The transverse-field Ising model on an elongated square bipyramid, at Γ = 1

With Pauli matrices on 10 sites, H = C − Γ Σ Xᵢ and C = Σ J ZᵢZⱼ over 20 bonds:
J = −1 on 1–2, 1–4, 1–5, 1–9, 2–3, 2–6, 2–9, 3–4, 3–7, 3–9, 4–8, 4–9, 5–6, 5–8, 5–10, 6–7, 6–10, 7–8, 7–10, 8–10
Bound the lowest energy E₀.

Bounds are rounded outwards (lower ones down, upper ones up), and the values g(b) are rounded down before they are summed. Errors come from the printed bounds.

C is least, −20, in 2 configurations, such as all up. So −20 − 10×1 = −30 ≤ E₀ ≤ −20. Give each site half of its bonds' energy, of size at most ½Σ|J|. Xᵢ anticommutes with that, so E₀ ≥ −10×√(1² + 2²) ≥ −22.361.

No off-diagonal element is positive, so E₀ ≥ min Hψ/ψ over configurations, for any ψ > 0 (Barta). Take ψ = r^(C/2) with r = 0.651. If flipping site i raises C by 2bᵢ, then Hψ/ψ = Σ g(bᵢ) with g(b) = −b/2 − 0.651ᵇ, which is at least −2.18 at b = 4, −1.424 at 2, −1 at 0, −1.36 at −2, −3.568 at −4. The worst configuration at each value of C:
C | configurations | down spins of the worst | Hψ/ψ
−20 | 2 | {} | 10g(4) ≥ −21.8
−12 | 22 | {1} | 5g(4) + 4g(2) + g(−4) ≥ −20.164
−8 | 72 | {1,9} | 4g(4) + 2g(2) + 2g(0) + 2g(−2) ≥ −16.288
−4 | 198 | {1,3} | 3g(4) + 2g(2) + 3g(0) + 2g(−4) ≥ −19.524
0 | 368 | {2,3,4,5,9} | 4g(2) + 4g(0) + 2g(−4) ≥ −16.832
4 | 314 | {2,4,5} | g(4) + g(2) + 4g(0) + g(−2) + 3g(−4) ≥ −19.668
8 | 40 | {2,5,7,9} | g(2) + 2g(0) + 5g(−2) + 2g(−4) ≥ −17.36
12 | 8 | {2,4,5,7} | 2g(0) + 4g(−2) + 4g(−4) ≥ −21.712
So Barta's bound is E₀ ≥ −21.8.

The eigenvector certifies −21.25695 ≤ E₀ ≤ −21.25694. It has mean X ≈ 0.25, and weight ≈ 0.85 on the 2 minima of C. Optimized Barta and Rayleigh bounds, with sizes counted after symmetry, and errors from that upper end relative to the 1.25694 that it gains below −20:
  log ψ ∝ C (1 parameter): −21.791 (42%) and −21.001 (20%)
  a weight per bond (3 parameters): −21.678 (33%) and −21.043 (17%)
  + ZᵢZⱼ at distance 2 (6 parameters): −21.389 (11%) and −21.199 (4.6%)
  + all ZᵢZⱼ (8 parameters): −21.343 (6.8%) and −21.208 (3.9%)
  + any function of each bᵢ (12 parameters): −21.2669 (0.79%) and −21.2517 (0.42%)
Minimizing ⟨H⟩ subject only to ⟨O†O⟩ ≥ 0 needs no enumeration. It gives −21.443 (15%; 26 moments) with O spanned by 1 and single Paulis, −21.443 (15%; 54 moments) with bond ZZ too and −21.2640 (0.56%; 320 moments, 0.4 s) with all bond strings.

The two simple lower bounds at other fields, each retuned:
Γ | anticommutation ≥ | r | Barta ≥ | E₀ ≤
0.25 | −20.16 | 0.45 | −20.11 | −20.07
3 | −36.06 | 0.8408 | −35.00 | −32.45
10 | −101.99 | 0.95 | −101.46 | −100.53